3-state Potts model on the triangles-in-kagome lattice, with J₁, J₁′, J₂, J₂′ and J₃

The infinite triangles-in-kagome lattice has sites (2,0), (0,2), (2,2) of type A and (−1,−1), (2,−1), (1,1), (2,1), (−1,2), (1,2) of type B, repeated with periods (4,0) and (0,4), with metric R² = x² + xy + y². Each site has one of 3 colours s, and H = Σ J δ(sᵢ, sⱼ), counting each pair once, with couplings labelled by symmetry class.

class | R² | example | pairs per site
1 | 1 | (2,0) to (1,1), A–B | 4/3
1′ | 1 | (1,1) to (2,1), B–B | 2/3
2 | 3 | (2,0) to (1,2), A–B | 2/3
2′ | 3 | (2,−1) to (1,1), B–B | 2/3
3 | 4 | (2,0) to (0,2), A–A | 2/3

Bound the ground-state energy per site, E₀, for (J₁, J₁′, J₂, J₂′, J₃) = (−10, −9, 11, 2, 2), (−3, 1, 1, −1, 1) and (6, 2, 3, 4, 3).

With spatial averages P = ⟨δ(sᵢ, sⱼ)⟩, the energy per site is E = (4/3)J₁P₁ + (2/3)J₁′P₁′ + (2/3)J₂P₂ + (2/3)J₂′P₂′ + (2/3)J₃P₃. An inequality that holds in every state of a small cluster can be averaged over all the cluster's symmetry images. That makes it a linear constraint on these moments in any configuration, periodic or not. Below, a, b, c, … are the values on a cluster's sites, in order, and brackets give the classes of their pairs. Each step adds a constraint that the last optimum violates, and minimizes E again. The steps were picked from a wider search, with the final certificate known.

For (−10, −9, 11, 2, 2), E = −(40/3)P₁ − 6P₁′ + (22/3)P₂ + (4/3)P₂′ + (4/3)P₃. Term by term, E ≥ −58/3 at the moments (P₁, P₁′, P₂, P₂′, P₃) = (1, 1, 0, 0, 0).
On the triangle a (2,0), b (1,1), c (1,2) [ab in class 1; bc in 1′; ac in 2], weights 1, −1, 1 give ⟨Σ N²⟩ = 3 − 2P₁ − 2P₁′ + 2P₂ ≥ 1, or L₁ = 1 − P₁ − P₁′ + P₂ ≥ 0. Here N is the total weight of the sites of one colour, and 3 integers with a given sum have the least Σ N² when as equal as possible. It was −1 at the last optimum; now linear programming gives E ≥ −40/3 at (1, 0, 0, 0, 0).
On the straight row a (2,0), b (1,1), c (0,2) [ab, bc in 1; ac in 3], weights 1, −1, 1 give ⟨Σ N²⟩ = 3 − 4P₁ + 2P₃ ≥ 1, or L₂ = 1 − 2P₁ + P₃ ≥ 0. It was −1; now E ≥ −12 at (1, 0, 0, 0, 1).
On (2,−1), (2,0), (1,1) [ab, bc in 1; ac in 2′], weights 1, −1, 1 give ⟨Σ N²⟩ = 3 − 4P₁ + 2P₂′ ≥ 1, or L₃ = 1 − 2P₁ + P₂′ ≥ 0. It was −1; now E ≥ −32/3 at (1, 0, 0, 1, 1).
On (2,0), (1,1), (2,1) [ab, ac in 1; bc in 1′], weights −1, 1, 1 give ⟨Σ N²⟩ = 3 − 4P₁ + 2P₁′ ≥ 1, or L₄ = 1 − 2P₁ + P₁′ ≥ 0. It was −1; now E ≥ −10 at (2/3, 1/3, 0, 1/3, 1/3).
The certificate is E + 10 = (20/3)L₁ + (4/3)L₂ + (4/3)L₃ + (2/3)L₄ + (2/3)P₂, in which no term is negative. From above, a search of periodic cells suggests colour 1 at (0,2), (1,2), (2,2), (3,2), (1,5), (0,6), (1,6), (3,6), (3,7), (0,10), (1,10), (2,10), (3,10); colour 2 at (2,−8), (1,−7), (2,−7), (2,−5), (3,−5), (2,−4), (2,−3), (2,−2), (2,−1), (2,0), (1,1), (2,1), (2,11), (3,11); otherwise colour 3, with periods (4,0), (−8,20) (45-site cell). Per cell 40 of 60, 10 of 30, 0 of 30, 10 of 30 and 10 of 30 pairs are alike, which matches the optimum, so E₀ = −10.
Relative to the ordering energy (a uniformly random configuration’s energy minus this one’s), −28/9 + 10 = 62/9, the gap went 135%, 48%, 29%, 9.7%, 0, and dropping one constraint reopens it to 97% (L₁), 9.7% (L₂), 9.7% (L₃) or 9.7% (L₄). For general couplings the multipliers are (−4J₁ − 4J₁′ − 4J₂′ − 4J₃)/9 on L₁, 2J₃/3 on L₂, 2J₂′/3 on L₃, (2J₁′ − 4J₁ − 4J₂′ − 4J₃)/9 on L₄ and (4J₁ + 4J₁′ + 6J₂ + 4J₂′ + 4J₃)/9 on P₂. Varying J₁′ alone, the proof holds for −21/2 ≤ J₁′ ≤ 6. Below −21/2 the structure is beaten by colour 1 everywhere, with moments (1, 1, 1, 1, 1). Above 6 it is beaten by colour 1 at (2,1), (2,2), (2,3); colour 2 at (2,0), (1,1), (3,3); otherwise colour 3, with periods (4,0), (0,4) (9-site cell), with moments (1/2, 0, 0, 0, 0).

For (−3, 1, 1, −1, 1), E = −4P₁ + (2/3)P₁′ + (2/3)P₂ − (2/3)P₂′ + (2/3)P₃. With L₁ to L₄, E ≥ −26/9 at (2/3, 1/3, 0, 1, 1/3).
The certificate is E + 26/9 = (4/9)L₁ + (2/3)L₂ + (10/9)L₄ + (2/9)P₂ + (2/3)(1 − P₂′). Take colour 1 at (0,−2), (1,−2), (2,−2), (2,−1), (−2,0), (2,0), (−2,1), (1,1), (−2,2), (−1,2), (0,2), (3,3); otherwise colour 2, with periods (4,4), (−4,8) (27-site cell). Per cell 24 of 36, 6 of 18, 0 of 18, 18 of 18 and 6 of 18 pairs are alike, which matches the optimum, so E₀ = −26/9.
Relative to the ordering energy, −8/9 + 26/9 = 2, dropping one constraint reopens the gap to 22% (L₁), 22% (L₂) or 56% (L₄). For general couplings the multipliers are (−4J₁ − 4J₁′ − 4J₃)/9 on L₁, 2J₃/3 on L₂, (2J₁′ − 4J₁ − 4J₃)/9 on L₄, (4J₁ + 4J₁′ + 6J₂ + 4J₃)/9 on P₂ and −2J₂′/3 on (1 − P₂′). Varying J₁′ alone, the proof holds for 1/2 ≤ J₁′ ≤ 2. Below 1/2 the structure is beaten by colour 1 everywhere, with moments (1, 1, 1, 1, 1).

For (6, 2, 3, 4, 3), E = 8P₁ + (4/3)P₁′ + 2P₂ + (8/3)P₂′ + 2P₃. With L₁ to L₄, E ≥ 0 at (0, 0, 0, 0, 0).
On a (2,0), b (1,1), c (2,1), d (0,2) [ab, ac, bd in 1; bc in 1′; cd in 2; ad in 3], unit weights give ⟨Σ N²⟩ = 4 + 6P₁ + 2P₁′ + 2P₂ + 2P₃ ≥ 4+1+1, or L₅ = −1 + 3P₁ + P₁′ + P₂ + P₃ ≥ 0. It was −1; now E ≥ 4/3 at (0, 1, 0, 0, 0).
On a (2,0), b (1,1), c (0,2), d (2,2) [ab, bc in 1; bd in 2; ac, ad, cd in 3], unit weights give ⟨Σ N²⟩ = 4 + 4P₁ + 2P₂ + 6P₃ ≥ 4+1+1, or L₆ = −1 + 2P₁ + P₂ + 3P₃ ≥ 0. It was −1; now E ≥ 14/9 at (0, 2/3, 0, 0, 1/3).
On a (2,0), b (1,1), c (2,1), d (0,2), e (2,2) [ab, ac, bd, ce in 1; bc in 1′; be, cd in 2; ad, ae, de in 3], unit weights give ⟨Σ N²⟩ = 5 + 8P₁ + 2P₁′ + 4P₂ + 6P₃ ≥ 4+4+1, or L₇ = −2 + 4P₁ + P₁′ + 2P₂ + 3P₃ ≥ 0. It was −1/3; now E ≥ 5/3 at (0, 1/2, 0, 0, 1/2).
On a (2,0), b (1,1), c (2,1), d (0,2), e (1,2), with [ab] for δ(a, b), add these lines, whose means follow the arrows:
  2([ab] + [ac] + [bd] + [de]) → 8P₁
  [bc] + [be] + [ce] → 3P₁′
  2([ae] + [cd]) → 4P₂
  2[ad] → 2P₃
Over 3⁵ states the least sum is 3, so L₈ = −3 + 8P₁ + 3P₁′ + 4P₂ + 2P₃ ≥ 0. It was −1/2; now E ≥ 16/9 at (0, 1/3, 1/3, 0, 1/3).
The certificate is E − 16/9 = (2/9)L₅ + (4/9)L₇ + (2/9)L₈ + (34/9)P₁ + (8/3)P₂′. Take colour 1 at (2,−1), (3,−1), (0,2), (2,2), (1,5), (2,5); colour 2 at (1,−2), (3,−2), (2,0), (1,2), (3,2), (2,4); otherwise colour 3, with periods (4,0), (−4,8) (18-site cell). Per cell 0 of 24, 4 of 12, 4 of 12, 0 of 12 and 4 of 12 pairs are alike, which matches the optimum, so E₀ = 16/9.
Relative to the ordering energy, 16/3 − 16/9 = 32/9, the gap went 50%, 13%, 6.3%, 3.1%, 0, and dropping one constraint reopens it to 0.78% (L₅), 3.1% (L₇) or 3.1% (L₈). The simpler choice of colour 1 at (2,1), (0,2), (2,3); colour 2 at (2,0), (1,2), (3,2); otherwise colour 3, with periods (4,0), (0,4) (9-site cell) has moments (0, 0, 1, 0, 0), so the certificate's nonzero term is L₈ = 1, and it lies (2/9)·1 = 2/9 above the lower bound.

The searches whose results were kept took 0.03 s, with candidate clusters and inequalities already listed.